Delsarte–Yudin bounds for 42 particles on the sphere S² with the attractive–repulsive power law r⁴ − 2r³

N = 42 classical particles lie on the unit sphere in ℝ³, and r is the chord between two. The energy E sums r⁴ − 2r³ over all 861 pairs, and E₀ is its minimum. Particles may coincide.

Bounds, including those on the energy's second difference in N, are rounded outwards (lower ones down, upper ones up). Gaps and the slack on the trial come from the printed bounds, and shares of the slack are rounded so that they add up.

Write r⁴ − 2r³ as f(t), with t = x·y = 1 − r²/2. The zonal polynomials of S² are P₁ = t, P₂ = (3t² − 1)/2, P₃ = (5t³ − 3t)/2, P₄ = (35t⁴ − 30t² + 3)/8, P₅ = (63t⁵ − 70t³ + 15t)/8, … By the addition theorem, each structure factor S_k = 1 + (1/21) Σ_pairs P_k(t) is a sum of squares. For h = Σ c_k P_k,
E = 882 c₀ − 21 h(1) + Σ_pairs (f − h) + 21 Σ_(k≥1) c_k S_k,
so E₀ ≥ 882 c₀ − 21 h(1) if h ≤ f and c₁, c₂, … ≥ 0. Numerically f = −1.07 + 0.229 P₁ + 1.14 P₂ − 0.194 P₃ − 0.0575 P₄ − 0.0234 P₅ − 0.0114 P₆ + … The negative P₃ term rules out h = f.

Linear programs find h, and interval arithmetic proves h ≤ f. The dual optimum (uncertified) gives a particle w partners at each contact point t, and its first negative S_k shows the least degree worth trying next.
degree | t (w) with w ≥ 0.01 | f(t) | lower bound | next S_k ≤ −0.002 (k ≤ 30) | seconds
1 | −0.024 (41) | −1.667 | −1436 | S₂ = −19 | 0.04
2 | −0.333 (31.5), 1 (9.5) | −1.598, 0 | −1057.200 | – | 0.03

The best of 300 descents puts the particles on 4 sites, to within r = 0.02: 2 sites holding 11 and 2 sites holding 10. Pairs of sites lie at t = −0.362 (×1), −0.333 (×4), −0.307 (×1). Its S_k start 0.065, 0.010, 23, 11, 0.059, 17. Its verified energy gives −1057.200 ≤ E₀ ≤ −1056.650. Random positions average −918.4, so the correlation energy (the amount that the upper bound saves) is 138.3. Relative to the correlation energy, the gap is 274% at degree 1 and 0.40% at 2.

A short certificate is exactly
h = −1.19871 + 0.165 P₁ + 1.0337 P₂,
with h ≤ f proved on 19 subintervals. It has h(1) = −0.00001 against f(1) = 0, so E₀ ≥ −1057.263. Its slack on the trial is 0.613. From unrounded values, the S_k supply 73.3% of that, including S₁ (36.8%) and S₂ (36.5%). The table shares out the rest, assigning the trial's pairs to the nearest local minimum of f − h.
t | P₁, P₂ | f | h | pairs | share of slack
−0.333 | −0.333, −0.334 | −1.59848 | −1.59857 | 661 | 26.4%
1 | 1, 1 | 0 | −0.00001 | 200 | 0.3%

The same h gives E₀ ≥ −0.599355N² + 0.000005N for every N.
N | lower | trial's sites × occupancy | upper
40 | −958.9678 | 4×10 | −958.9114
41 | −1007.516 | 1×11 + 3×10 | −1007.036
42 | −1057.263 | 2×11 + 2×10 | −1056.650
43 | −1108.208 | 3×11 + 1×10 | −1107.736
44 | −1160.3511 | 4×11 | −1160.2828
With the best bounds for 42, this puts E₀(43) − 2E₀(42) + E₀(41) between −2.5 and −0.3.

Must particles come close? If all pairs have r ≥ r₀, h ≤ f is only needed there, and degree 30 gives E ≥ −1057.009 for r₀ = 0.02 and E ≥ −1056.035 for r₀ = 0.05. The last exceeds the upper bound, so every ground state has a pair with r < 0.05.